7 repelling beads joined by 10 springs

Classical beads a to g move in three dimensions. Each of the springs ab, ad, ae, bc, be, bf, cd, cf, cg, de has the energy r²/2, and each of the 21 pairs of beads adds 1/r², r being their distance. Springs can cross. Enclose the lowest energy E₀.

Bounds are rounded outwards (lower ones down, upper ones up), the best c down, and energies in other dimensions up. Gaps come from the printed bounds.

For any w > 0, 1/r² ≥ m(w) − wr²/2 with m = √(2w), and equality at w = 2/r⁴. Giving each pair a weight w leaves Σ m(w) plus a quadratic form in the positions, with the matrix Ω = L − L(w), where L is the springs' graph Laplacian and L(w) that of the weights. So Ω ⪰ 0 proves E₀ ≥ Σ m(w).

Equal weights. The degrees are 3, 4, 4, 3, 3, 2, 1, and det(λ − L) = λ(λ − 4)(λ² − 6λ + 7)(λ³ − 10λ² + 27λ − 16). Its lowest nonzero root, 0.8226, must cover the eigenvalue 7w of L(w), so w = 0.1175 (rounded down) and E₀ ≥ 10.18.

Paths. There are 10, 9, 2 pairs at graph distances D = 1, 2, 3. Try w = c/D⁴. By Cauchy–Schwarz a pair's r² is at most D times the sum of r² along a shortest path, so it loads each spring there by c/D³, shared equally among such paths. The loads, divided by c, are
cd: 1 + (10/3)/8 + 1/27 = 1.4537
cg: 1 + 3/8 + 2/27 = 1.4491
bc: 1 + (7/3)/8 + 1/27 = 1.3287
bf cf: 1 + 2/8 = 1.25
ab be: 1 + (11/6)/8 + (1/2)/27 = 1.2477
ad de: 1 + (5/6)/8 + (1/2)/27 = 1.1227
ae: 1
Loads up to 1 keep Ω ⪰ 0, so c ≈ 0.6879. The unrounded c gives m ≈ 1.1729, 0.2932, 0.1303 and E₀ ≥ 14.62. Testing Ω directly allows c = 0.7645, for 15.42.

Free weights. E is convex in the Gram matrix of the beads, so its minimum in 6 dimensions is easy to find, and its unrounded distances give the best w, here rounded down.
pairs | D | r | w | m
ab be | 1 | 1.291 | 0.72 | 1.2000
ad de | 1 | 1.254 | 0.807 | 1.2704
ae | 1 | 1.151 | 1.14 | 1.5100
bc | 1 | 1.319 | 0.66 | 1.1489
bf | 1 | 1.244 | 0.834 | 1.2915
cd | 1 | 1.400 | 0.52 | 1.0198
cf | 1 | 1.285 | 0.733 | 1.2108
cg | 1 | 1.339 | 0.622 | 1.1153
ac ce | 2 | 2.034 | 0.116 | 0.4817
af ef | 2 | 2.445 | 0.0559 | 0.3344
bd | 2 | 1.546 | 0.35 | 0.8367
bg | 2 | 2.650 | 0.0405 | 0.2846
df | 2 | 2.396 | 0.0606 | 0.3481
dg | 2 | 2.368 | 0.0636 | 0.3567
fg | 2 | 2.202 | 0.0851 | 0.4126
ag eg | 3 | 3.257 | 0.0177 | 0.1881
Ω has the diagonal 0.143, 0.676, 1.233, 0.392, 0.143, 0.176, 0.153, and exact elimination finds only the positive pivots 0.143, 0.129, 1.04, 0.01, 0.002, 0.001. So E₀ ≥ 16.484. Weights of 14 digits (<0.01 s) give 16.495046, and with the best of 150 descents in 3D,
16.495046 ≤ E₀ ≤ 16.495047.

Relative to the upper bound, the gap is 38% with equal weights, 11% with paths, 6.5% with the best c and under 0.0001% with free weights. The relaxed optimum spans 3 dimensions (numerically), with Σx² = 8.15, 3.13, 0.662 along its principal axes. The best energies found in 1D (22.5543) and in 2D (17.0246) obey the same bound.